Spin conditions in density-matrix bounds: HSP⁺, (5e, 5o)

The model geometry is Cs, with these bond lengths in Å: P–S 1.97; S–H 1.37. Angle: H–S–P 100°. H is the Coulomb Hamiltonian of 5 electrons in the 5 natural orbitals of a ²A′ CASSCF/cc-pVTZ solution, with 13 inner orbitals (10 a′, 3 a″) kept full. This finite model is defined by its integrals in double precision, and its lower bounds say nothing about the continuum.

Orbitals (Cs labels; main atomic weights):
1 (a′): σ(S–H); S 3p 55%, H 1s 37%
2 (a′): on P; P 3s 66%, P 3p 25%
3 (a′): P 3p
4 (a″): π*(P–S); P 3p 64%, S 3p 14%, non-valence 22%
5 (a′): σ*(S–H); H 1s 52%, S 3p 35%

The determinant Φ with occupations |22100⟩ and unpaired spins up lies at −738.5640 hartree. E is H's lowest doublet eigenvalue, in millihartree (mEh) from there, and −E will be called the correlation energy. How much does each way of imposing the spin tighten the lower bound, and can the bounds order the doublet and the quartet of this H?

Energy bounds are rounded outwards (lower ones down, upper ones up). The gaps and percentages that follow come from the printed numbers, and are rounded up where marked ≤.

⟨H⟩ is linear in the one- and two-electron density matrices (the moments), so its minimum under conditions that every state obeys is a lower bound, here certified in interval arithmetic. The minimizing moments are called the optimum. With annihilators a, occupations n = a†a and their total N, ⟨B†B⟩ ≥ 0 for any linear combination B of monomials aa (D), a†a† (Q) or a†a (G). For aaa (T1) or a†aa (T2), the three-electron terms cancel in ⟨B†B + BB†⟩ ≥ 0. T2′ is ⟨B†B + CC†⟩ ≥ 0, where C is of type a†aa and B adds single annihilators to it.

Full CI (40 ²A′ functions) gives a state Ψ with the leading weights |22100⟩ 0.968, |20120⟩ 0.020, |02102⟩ 0.0099, |12002⟩ 0.00068, |12101⟩ 0.00060, |02201⟩ 0.00055 and occupations 1.977, 1.959, 1.000, 0.041, 0.023. Ψ proves E ≤ −32.579 and is numerically exact, so a lower bound's gap to that is its own slack. The lowest quartet (⁴A″, led by |21110⟩ 0.987, |01112⟩ 0.010) is at most 184.797 and the lowest sextet (⁶A″, led by |11111⟩ 1.00) is at most 715.2.

With only ⟨X(N − 5)⟩ = 0, for X = 1 or a†a, every spin is admitted. ⟨X(S_z − 1/2)⟩ = 0 admits every S ≥ 1/2. ⟨S²⟩ = 3/4 can also be put on spin-averaged moments. One can also fix ⟨S²⟩ together with any S_z of the doublet. In the top component, S_z = 1/2, which is Ψ's and has 3 ↑ and 2 ↓ electrons, ⟨S₋S₊⟩ = 3/4 − 1/2×3/2 = 0, so ⟨XS₊⟩ = 0 as well.

Lower bounds on E, with gaps over the correlation energy:
imposed | moments | DQG | DQG+T1 | DQG+T1+T2′ | seconds | ⟨S²⟩ at DQG
no spin | 118 | −35.30 (8.4%) | −32.818 (0.73%) | −32.586 (0.021%) | 0.07/0.1/0.4 | 0.77
S², averaged | 118 | −35.19 (8.0%) | −32.797 (0.67%) | −32.585 (0.018%) | 0.07/0.1/0.3 | 0.75
S_z = 1/2 alone | 273 | −32.745 (0.51%) | −32.588 (0.028%) | −32.580 (≤ 0.0031%) | 0.2/0.3/1.2 | 0.75
S², S_z = 1/2, S₊ | 273 | −32.739 (0.49%) | −32.587 (0.025%) | −32.580 (≤ 0.0031%) | 0.2/0.3/1.2 | 0.75

The top component closes 94% of the averaged DQG gap.

Even in the top component, the DQG optimum violates T1, for example on orbitals 1 [σ(S–H)], 4 [π*(P–S)] and 5 [σ*(S–H)]. For B = a₅↑a₄↓a₁↓ (braces are anticommutators), {B†, B} = n₁↓n₄↓n₅↑ + (1−n₁↓)(1−n₄↓)(1−n₅↑) = 1 − n₁↓ − n₄↓ − n₅↑ + n₁↓n₄↓ + n₁↓n₅↑ + n₄↓n₅↑ has the mean 0.0002 in Ψ, but −0.0005 in that optimum. Alone, this inequality gains next to nothing.

There too, the DQG optimum violates T2, for example on orbitals 1 [σ(S–H)], 2 [on P] and 5 [σ*(S–H)]. For B = a†₂↑a₅↑a₁↓, {B†, B} = n₁↓(1−n₂↑)n₅↑ + (1−n₁↓)n₂↑(1−n₅↑) = n₂↑ − n₁↓n₂↑ + n₁↓n₅↑ − n₂↑n₅↑ has the mean 0.0003 in Ψ, but −0.0005 in that optimum. Alone, this inequality gains next to nothing.

With averaged moments, the DQG optimum violates T1, for example on orbitals 2 [on P], 3 [P 3p] and 4 [π*(P–S)]. For B = a₄↑a₃↓a₂↑, {B†, B} = n₂↑n₃↓n₄↑ + (1−n₂↑)(1−n₃↓)(1−n₄↑) = 1 − n₂↑ − n₃↓ − n₄↑ + n₂↑n₃↓ + n₂↑n₄↑ + n₃↓n₄↑ has the rounded mean 0.000 in the averaged Ψ, but −0.008 in that optimum.

The quartet is bounded with averaged moments and ⟨S²⟩ = 15/4. With the top component's bounds and the two trial energies, that encloses its height above the doublet.
conditions | quartet ≥ | at least | at most
DQG | 177.56 | 177.56 − (−32.579) = 210.139 | 184.797 − (−32.739) = 217.536
DQG+T1 | 184.704 | 184.704 − (−32.579) = 217.283 | 184.797 − (−32.587) = 217.384
DQG+T1+T2′ | 184.785 | 184.785 − (−32.579) = 217.364 | 184.797 − (−32.580) = 217.377
DQG proves that the doublet is the lower of the two in these orbitals, and the last rung pins the splitting to a width of 0.013, or 0.0060% of the trial energies' difference.